Forces and potentials from energy bounds for ¹Ag, ³B₃u and ¹B₃u in Li₂H₂⁶⁺ (60° rhombus, R = 2 bohr)

Two electrons move in the continuum around fixed nuclei: Li(1), H(1), Li(2) and H(2) go round a rhombus of side R, whose angle at Li(1) is 60°, where R = 2. In atomic units Ĥ = h₁ + h₂ + 1/r₁₂, with h = −∇²/2 − 3/r_Li(1) − 1/r_H(1) − 3/r_Li(2) − 1/r_H(2). Energies omit the nuclear repulsion, 1/2 + 4·3/2 + 9/3.464 ≈ 9.098. The point group is D2h, with Li(1) at (1.73, 0, 0), H(1) at (0, 1.00, 0), Li(2) at (−1.73, 0, 0) and H(2) at (0, −1.00, 0). In each of the sectors ¹Ag (totally symmetric), ³B₃u (transforming like x) and ¹B₃u, the levels are E₀ ≤ E₁ ≤ …, with each multiplet counted once. What does an enclosure of E₀ prove about the exact state?

Bounds are rounded outwards (lower ones and ρ down, upper ones up), and the factor 2λ + 2c − s is rounded up. Relative widths come from the printed numbers.

Certified lower bounds on the levels of h include −6.394 (1ag), −6.384 (1b₃u), −4.109 (2ag) and −2.878 (2b₃u). Their sums bound the levels of Ĥ, as the repulsion is positive. Bazley's projection, 1/r₁₂ ≥ (Q r₁₂ Q)⁻¹ with Q spanned by the pairs of 40 orbitals, restores part of it:

sector | some low configurations without repulsion | Bazley's E₀ ≥ | Bazley's E₁ ≥
¹Ag | (1ag)² −12.788, (1b₃u)² −12.768, 1ag 2ag −10.503 | −12.483 | −11.235
³B₃u | 1ag 1b₃u −12.778, 1b₃u 2ag −10.493, 1ag 2b₃u −9.272 | −12.483 | −9.973
¹B₃u | 1ag 1b₃u −12.778, 1b₃u 2ag −10.493, 1ag 2b₃u −9.272 | −11.235 | −9.927

A normalized ψ of K correlated Gaussians has λ = ⟨Ĥ⟩ and r = (Ĥ − λ)ψ. Even with half its kinetic energy, h is certified to stay above −13.9. So with T the electrons' kinetic energy and any s > 0, Ĥ + c ≥ (T + s)/2 for c = 27.8 + s/2. Given ρ ≤ E₁ and μ ≥ ⟨r|(Ĥ + c)⁻¹|r⟩, the weighted Temple inequality bounds λ − E₀ by ε = μ(ρ + c)/(ρ − λ). Where Bazley's bound on E₀ is closer, ε is the distance to that. The part χ of ψ orthogonal to the exact state lies above ρ and has ⟨χ|Ĥ − E₀|χ⟩ ≤ ε, so ‖χ‖² ≤ b = ε/(ρ − λ) and ⟨χ|T|χ⟩ ≤ τ = 2ε + (2λ + 2c − s)b. By hydrogen's inequality ⟨χ|1/r|χ⟩ ≤ ‖χ‖‖∇χ‖, its 1/r₁₂ is at most √(bτ), and its Σ1/r over both electrons twice that. For an operator A ≥ 0, √⟨A⟩ obeys the triangle inequality, so the exact mean lies between the two values (√⟨ψ|A|ψ⟩ ± √⟨χ|A|χ⟩)², once the larger is divided by 1 − b. Each step is rounded outwards, with μ covering the rounding of λ, and each ± has one more unit in its last digit for the rounding of the root before it.

¹Ag has ρ = −11.235, s = 5 and c = 30.3. Some smaller bases give:

K | λ | μ | ε | b | τ | √(T in ψ) ± √τ | exact T
16 | −12.4658 | 0.00113 | 0.0172 | 0.0140 | 0.464 | 2.987 ± 0.683 | [5.3, 13.7]
32 | −12.46628 | 0.000125 | 0.00194 | 0.00158 | 0.0524 | 2.987 ± 0.230 | [7.6, 10.4]
64 | −12.466326 | 7.75×10⁻⁶ | 0.000120 | 9.75×10⁻⁵ | 0.00324 | 2.9871 ± 0.0571 | [8.58, 9.27]

At K = 128 (52 s), λ = −12.4663286 and μ = 8.13×10⁻⁷. Rounding up, ε = 0.0000126, b = 0.0000126/1.2313286 = 1.03×10⁻⁵, τ = 2·0.0000126 + 30.67·1.03×10⁻⁵ = 0.000342 and √(bτ) = 5.94×10⁻⁵.

A | mean in ψ | its root ± √(bound in χ) | exact mean | relative width
T | 8.92278 | 2.9871 ± 0.0186 | [8.81, 9.04] | 2.6%
1/r₁₂ | 0.295474 | 0.54358 ± 0.00772 | [0.287, 0.304] | 5.8%
Σ1/r_Li(1) | 3.27479 | 1.8096 ± 0.0110 | [3.234, 3.315] | 2.5%
Σ1/r_H(1) | 1.01791 | 1.0089 ± 0.0110 | [0.995, 1.041] | 4.5%

³B₃u has ρ = −9.973, s = 10 and c = 32.8. Some smaller bases give:

K | λ | μ | ε | b | τ | √(T in ψ) ± √τ | exact T
16 | −12.4657 | 0.00111 | 0.0102 | 0.00410 | 0.147 | 2.988 ± 0.385 | [6.7, 11.5]
32 | −12.466201 | 7.74×10⁻⁵ | 0.000709 | 0.000285 | 0.0102 | 2.987 ± 0.102 | [8.3, 9.6]
64 | −12.4662308 | 5.22×10⁻⁶ | 0.0000478 | 1.92×10⁻⁵ | 0.000685 | 2.9874 ± 0.0263 | [8.76, 9.09]

At K = 128 (56 s), λ = −12.46623265 and μ = 7.59×10⁻⁷. Rounding up, ε = 0.00000695, b = 0.00000695/2.49323265 = 2.79×10⁻⁶, τ = 2·0.00000695 + 30.67·2.79×10⁻⁶ = 9.95×10⁻⁵ and √(bτ) = 1.67×10⁻⁵.

A | mean in ψ | its root ± √(bound in χ) | exact mean | relative width
T | 8.924447 | 2.98738 ± 0.00999 | [8.86, 8.99] | 1.5%
1/r₁₂ | 0.295380 | 0.54349 ± 0.00410 | [0.2909, 0.2999] | 3.0%
Σ1/r_Li(1) | 3.275070 | 1.80972 ± 0.00579 | [3.254, 3.297] | 1.3%
Σ1/r_H(1) | 1.017820 | 1.00887 ± 0.00579 | [1.006, 1.030] | 2.4%

¹B₃u has ρ = −9.927, s = 10 and c = 32.8. Some smaller bases give:

K | λ | μ | ε | b | τ | √(T in ψ) ± √τ | exact T
16 | −11.070 | 0.00509 | 0.102 | 0.0893 | 3.20 | 2.66 ± 1.80 | [0, 22]
32 | −11.0730 | 0.000618 | 0.0124 | 0.0109 | 0.390 | 2.658 ± 0.626 | [4.1, 11.0]
64 | −11.07330 | 5.82×10⁻⁵ | 0.00117 | 0.00103 | 0.0369 | 2.658 ± 0.194 | [6.0, 8.2]

At K = 128 (52 s), λ = −11.0733244 and μ = 4.90×10⁻⁶. Rounding up, ε = 0.0000978, b = 0.0000978/1.1463244 = 8.54×10⁻⁵, τ = 2·0.0000978 + 33.46·8.54×10⁻⁵ = 0.00306 and √(bτ) = 0.000512.

A | mean in ψ | its root ± √(bound in χ) | exact mean | relative width
T | 7.06647 | 2.6583 ± 0.0555 | [6.77, 7.37] | 8.5%
1/r₁₂ | 1.51328 | 1.2302 ± 0.0228 | [1.45, 1.58] | 8.6%
Σ1/r_Li(1) | 2.92561 | 1.7104 ± 0.0321 | [2.81, 3.04] | 7.9%
Σ1/r_H(1) | 1.04970 | 1.0245 ± 0.0321 | [0.98, 1.12] | 13%

The total energy E is E₀ ∈ [λ − ε, λ] plus the centres' own [9.0980, 9.0981]. The virial theorem gives the force on a uniform stretch, −R dE/dR = E + ⟨T⟩:

state | E | E + ⟨T⟩ | dE/dR | the frame tends to
¹Ag | [−3.3684, −3.3682] | [5.4416, 5.6718] | [−2.84, −2.72] | expand
³B₃u | [−3.3683, −3.3681] | [5.4917, 5.6219] | [−2.811, −2.745] | expand
¹B₃u | [−1.9755, −1.9752] | [4.7945, 5.3948] | [−2.70, −2.39] | expand

The exact means are ordered (with overlapping ones in braces) as follows.
T: ¹B₃u < {¹Ag, ³B₃u}
1/r₁₂: {¹Ag, ³B₃u} < ¹B₃u
Σ1/r_Li(1): ¹B₃u < {¹Ag, ³B₃u}
Σ1/r_H(1): {¹B₃u, ¹Ag, ³B₃u}